Glauber dynamics of a lattice gas on the rectangular lattice

Every site of the rectangular lattice (each site has 2 horizontal bonds and 2 vertical bonds) has a particle (●) or none (○). A configuration's weight has a factor 3/2 per horizontal bond with both ends occupied, 0 per vertical bond with both ends occupied and 1/4 per particle. At rate 1 each site is redrawn given the rest. Bound the generator's least nonzero decay rate Δ, for all large periodic systems whose sides are multiples of 6 cells.

All bounds and ranges are rounded outwards (lower limits down, upper ones up). The percentage width comes from the printed bounds.

Dobrushin's bound. A one-site difference between two coupled copies heals at rate 1. It spreads to a neighbour no faster than its influence, the total variation by which it changes that neighbour's law. So Δ ≥ 1 − Σ influence. Throughout, outside neighbours are treated as independent, even if shared or adjacent, which only adds cases. A site's law, as one neighbour (the partner) changes, with one row for each value of its odds:
other neighbours | odds ●:○ without the partner | P(●) if the partner is ●, ○ | influence
horizontal bond:
horizontal ●, vertical ●● | 0:1 | 0, 0 | 0
horizontal ●, vertical ○○ | 3:8 | 9/25, 3/11 | 24/275
horizontal ○, vertical ○○ | 1:4 | 3/11, 1/5 | 4/55
vertical bond:
horizontal ●●, vertical ● | 0:1 | 0, 0 | 0
horizontal ●●, vertical ○ | 9:16 | 0, 9/25 | 9/25
horizontal ●○, vertical ○ | 3:8 | 0, 3/11 | 3/11
horizontal ○○, vertical ○ | 1:4 | 0, 1/5 | 1/5
Here 1 − (2·24/275 + 2·0.36) gives Δ ≥ 29/275.

Pairs. Minus the generator is a sum H of projectors hₓ = 1 − (conditional average over site x), which commute unless adjacent, so H² ≥ H + Σ{h,h′} over bonds. Also {h,h′} ≥ −c(h + h′), with c the two sites' maximal correlation given the rest. The largest distinct values:
bond | their odds without each other | joint weights | c²
horizontal | 3:8, 3:8 | [[27,48], [48,128]] | 1152²/(75·176·75·176) = 576/75625
vertical | 9:16, 9:16 | [[0,9], [9,16]] | 81²/(9·25·9·25) = 81/625
So the largest c on each bond equals the largest influence, and this gains nothing on Dobrushin.

The coefficient of h may depend on the other sites, which h leaves alone. An exact check shows {h,h′} + ah + a′h′ ≥ 0 with these a, listed by the site's odds without its partner, for partner ●, ○ (a dash where h vanishes):
vertical bond: 9:16 → –, 0.37; 3:8 → –, 0.28; 1:4 → –, 0.21
horizontal bond: 3:8 → −0.03, 0.16; 1:4 → −0.04, 0.13
Over its bonds, a site's a add up to 2·0.37 − 2·0.03 = 0.68 amid horizontal ●●, vertical ○○; 2·0.28 + 0.16 − 0.04 = 0.68 amid horizontal ●○, vertical ○○; 2·0.21 + 2·0.13 = 0.68 amid horizontal ○○, vertical ○○. The largest possible sum is 0.68, so Δ ≥ 0.32.

Clusters. A semidefinite program shares the products in H² among the bonds and the connected sets of k sites, so that each set's Σb{h,h′} + Σah is ≥ 0 for every boundary. Then Δ ≥ 1 − Σa, summed over the sets that contain a site.
k | shapes | boundary cases | Δ ≥ (each a constant) | Δ ≥ (each a depends on the neighbours) | unknowns in the latter | seconds
2 | 2 | 14 | 0.105 | 0.345 | 7 | 0.04
3 | 3 | 90 | 0.250 | 0.431 | 38 | 0.1
4 | 9 | 545 | 0.331 | 0.479 | 129 | 1
Without the positive products of non-neighbours, k = 4 gives 0.416.

Upper bound. Δ ≤ ⟨H²⟩/⟨H⟩ for any test function. Take Σεₓuₓ, with u = 1, 0 on ●, ○ and ε changing sign across vertical bonds only. With dₓ = hₓuₓ, the ratio is 1 + 2Σ_bonds Re(ε*ε′)⟨dd′⟩/Σ_sites |ε|²⟨d²⟩. Each average lies between its extremes over all boundary conditions of a surrounding patch:
patch | ⟨d²⟩ | ⟨dd′⟩ horizontal | ⟨dd′⟩ vertical | Δ ≤
8 sites (0.02 s) | 0.097 to 0.182 | −0.0139 to −0.0039 | 0.0124 to 0.033 | 0.821
10 sites (0.03 s) | 0.108 to 0.181 | −0.0139 to −0.0047 | 0.0157 to 0.033 | 0.775
14 sites (0.05 s) | 0.108 to 0.141 | −0.0108 to −0.0055 | 0.0194 to 0.0325 | 0.647
20 sites (0.8 s) | 0.111 to 0.131 | −0.00778 to −0.00561 | 0.0196 to 0.0245 | 0.616
Per cell, the last is 1 + (−2·0.00561 − 2·0.0196)/(0.131). So 0.479 ≤ Δ ≤ 0.616, a width of 22% of the upper bound.